Frustrating spins 1/2 on a polyhedron of 12 triangles and 3 quadrilaterals

All 11 sites have spin s = 1/2. H = Σ J Sᵢ·Sⱼ over 24 bonds:
J = 2 on 1–2, 2–3, 2–4, 2–10, 2–11, 4–6, 5–6, 6–7, 6–9, 6–10
J = 1 on 3–8, 7–8, 8–9, 8–11
J = x on 1–4, 1–10, 3–4, 3–7, 4–5, 4–7, 5–10, 9–10, 9–11, 10–11
As x rises from 0, bound the first point x* at which the ground state's total spin changes.

Bounds are rounded outwards (lower ones down, upper ones up), and the intercepts and slopes of the states' lines are rounded up. Percentages come from the printed bounds.

Write H = A + xB. For x ≤ 0, Lieb–Mattis applies to the sublattices {1,3,4,5,7,9,10,11} and {2,6,8}, of spins 8×1/2 = 4 and 3×1/2 = 3/2, so S = 5/2. Let E be the lowest energy with S = 5/2, and F that of the other 5 sectors. Certified diagonalization (<0.1 s) gives, at x = 0:
S | multiplets | energy ≥ | slope ⟨B⟩ ≤
1/2 | 132 | −6.736 | −0.116
3/2 | 165 | −7.638 | 1.177
5/2 | 110 | −8.322 | 2.323
7/2 | 44 | −6.038 | 2.344
9/2 | 10 | −0.492 | 2.406
11/2 | 1 | 5.999 | 2.501

Split B into solvable pieces, with S(…) summing spins:
  S(1,5)·S(4,10) ≥ −1×(1 + 1) = −2
  0.5 S(3,4,7)² ≥ 0.5×(1/2)×(3/2) = 0.375; likewise S(9,10,11)²
Subtract the squares' s(s+1) terms, 3×0.75 = 2.25. So B ≥ −2 + 2×0.375 − 2.25 = −3.5. By Weyl, F ≥ −7.638 − 3.5x while E's state at x = 0 gives E ≤ −8.321 + 2.323x, so x* ≥ 0.683/5.823 ≥ 0.117.

E and F are concave, so they lie above their chords and below their states' lines ⟨A⟩ + x⟨B⟩. The spin holds while one of E's lines is under F's chords, and has changed once one of F's lines is under E's chords. A coarse scan first finds the spin changed at x = 1, so start there.
x = 1: E ≥ −6.072 with line −8.195 + 2.125x, and F ≥ −7.693 (S = 1/2) with line −5.506 − 2.185x.
  −8.321 + 2.323x minus F's chord is −0.683 at 0 and 1.695 at 1, so x* ≥ 1×0.683/2.378 ≥ 0.28.
  −5.506 − 2.185x minus E's chord is 2.816 at 0 and −1.619 at 1, so x* ≤ 1×2.816/4.435 ≤ 0.64.
x = 0.5: E ≥ −7.175 with line −8.305 + 2.263x, and F ≥ −7.086 (S = 3/2) with line −7.593 + 1.016x.
  [0, 0.5] is safe: at worst, at 0.5, −7.173 < −7.086.
  −8.305 + 2.263x minus F's chord is −0.0875 at 0.5 and 1.651 at 1, so x* ≥ 0.5 + 0.5×0.0875/1.7385 ≥ 0.525.
  −7.593 + 1.016x minus E's chord is 0.09 at 0.5 and −0.505 at 1, so x* ≤ 0.5 + 0.5×0.09/0.595 ≤ 0.576.
x = 0.6: E ≥ −6.949 with line −8.295 + 2.245x, and F ≥ −7.012 (S = 1/2) with line −6.397 − 1.024x.
  −8.295 + 2.245x minus F's chord is −0.0865 at 0.5 and 0.064 at 0.6, so x* ≥ 0.5 + 0.1×0.0865/0.1505 ≥ 0.557.
  −7.593 + 1.016x minus E's chord is 0.09 at 0.5 and −0.0344 at 0.6, so x* ≤ 0.5 + 0.1×0.09/0.1244 ≤ 0.573.
x = 0.565: E ≥ −7.0276 with line −8.2993 + 2.251x, and F ≥ −7.0204 (S = 3/2) with line −7.5775 + 0.9862x.
  [0.5, 0.565] is safe: at worst, at 0.565, −7.027 < −7.021.
  −8.2993 + 2.251x minus F's chord is −0.007085 at 0.565 and 0.0633 at 0.6, so x* ≥ 0.565 + 0.035×0.007085/0.070385 ≥ 0.5685.
  −7.5775 + 0.9862x minus E's chord is 0.007303 at 0.565 and −0.03678 at 0.6, so x* ≤ 0.565 + 0.035×0.007303/0.044083 ≤ 0.5708.
x = 0.572: E ≥ −7.0118 with line −8.2985 + 2.2497x, and F ≥ −7.0135 (S = 3/2) with line −7.5756 + 0.9829x.
  −8.2993 + 2.251x minus F's chord is −0.007085 at 0.565 and 0.001772 at 0.572, so x* ≥ 0.565 + 0.007×0.007085/0.008857 ≥ 0.5705.

So 0.5705 ≤ x* ≤ 0.5708. The width is 0.053% of the lower end, and Weyl's bound reached 21% of that end. To first order in x, S = 3/2 would cross at (−7.638 + 8.322)/(2.323 − 1.177) ≈ 0.597. Classical spins start to cant near 0.533. Further diagonalization finds a ground state with S = 3/2 at x = 0.572; S = 1/2 at x = 1, 1.5, 2, 3, 5 and 10.